Two electrons in a triple well, in one dimension

Two electrons (ħ = m = 1) move in the continuum on the whole line, in the potential v(x) = −5/cosh²((x + 3)/0.75) − 4/cosh²(x/0.75) − 4/cosh²((x − 3)/0.75). They have the softened Coulomb repulsion w(r) = 1/√(r² + 0.0625). E is the lowest singlet, and E′ the lowest triplet.

Bounds, including those on v and orbital energies, are rounded outwards (lower ones down, upper ones up). Tabulated gaps come from the printed numbers.

Cutting the line at ±7 with Neumann conditions can only lower E, and v ≥ −0.001 outside. With one or two electrons out there, their repulsion dropped and the rest bounded as below, the energy is at least −3.302 − 0.001 = −3.303 or −2 × 0.001 = −0.002. So a lower bound for |x| < 7 holds on the whole line, up to −3.303.

Inside the cuts, orbitals 1 to 3 have energies of at least −3.302, −2.554, −2.502. Dropping w gives E ≥ −2 × 3.302 = −6.604.

A preliminary trial state gives E ≤ −5.65. Bazley's inequality w ≥ P[P(w + c)⁻¹P]⁻¹P − c holds for any projection P and shift c > 0. If P keeps the orbital products with energy under the cutoff −5.65 + c, all others stay at or above −5.65, and a finite matrix gives the bound. For the orbitals (1,1) alone, ⟨w⟩ ≈ 2.248 would become 1/0.4272 − 0.5 ≈ 1.841 at c = 0.5. The cutoff −5.15 keeps (1,1), (1,2) and (1,3), where 1/(w + 0.5) ≈ [[0.427, 0.023, 0.017], [0.023, 1.294, −0.149], [0.017, −0.149, 1.385]]. From unrounded entries and orbital energies, H becomes [[−4.758, −0.046, −0.034], [−0.046, −5.571, 0.085], [−0.034, 0.085, −5.572]], which gives −5.657. The final trial state's main configurations in the first eight orbitals have these uncertified weights.
orbitals | energy | in that matrix's lowest state | in the final trial state
(1,3) | −3.302 − 2.502 = −5.804 | 0.4971 | 0.5002
(1,2) | −3.302 − 2.554 = −5.856 | 0.5028 | 0.4996
all others | – | 0.0001 | 0.0002

Rayleigh–Ritz with walls at ±7 gives upper bounds, and gaps are relative to w's effect, 0.948.
c | cutoff | Neumann states | lower | upper | gap | time
0.5 | −5.15 | 3 | −5.65674 | −5.65606 | 0.072% | 30 ms
2 | −3.65 | 8 | −5.65633 | −5.65615 | 0.019% | 30 ms
5 | −0.65 | 41 | −5.6563039 | −5.6563000 | 0.00041% | 40 ms
So −5.6563039 ≤ E ≤ −5.6563000. Even without w, the enclosures of the orbital energies would leave a gap of 1.9×10⁻⁶. Removing one electron leaves one electron in [−3.30142, −3.30141], costing 2.3548800 to 2.3548939.

The same method encloses the other state.
state | bound without w (inside the cuts) | main orbitals and weight | lower | upper | minus E
lowest triplet | −5.856 | (1,3), 50% | −5.6562889 | −5.6562850 | [0.0000111, 0.0000189]

Other repulsions give:
w | E | E′ − E (≥ 0 by Lieb–Mattis)
0.1/√(r² + 0.0625) | [−6.37967, −6.37962] | [0.55175, 0.55182]
0.25/√(r² + 0.0625) | [−6.05196, −6.05179] | [0.25863, 0.25881]
0.5/√(r² + 0.0625) | [−5.74484, −5.74482] | [0.00034, 0.00037]
1.5/√(r² + 0.0625) | [−5.57071, −5.57070] | [0, 0.00002]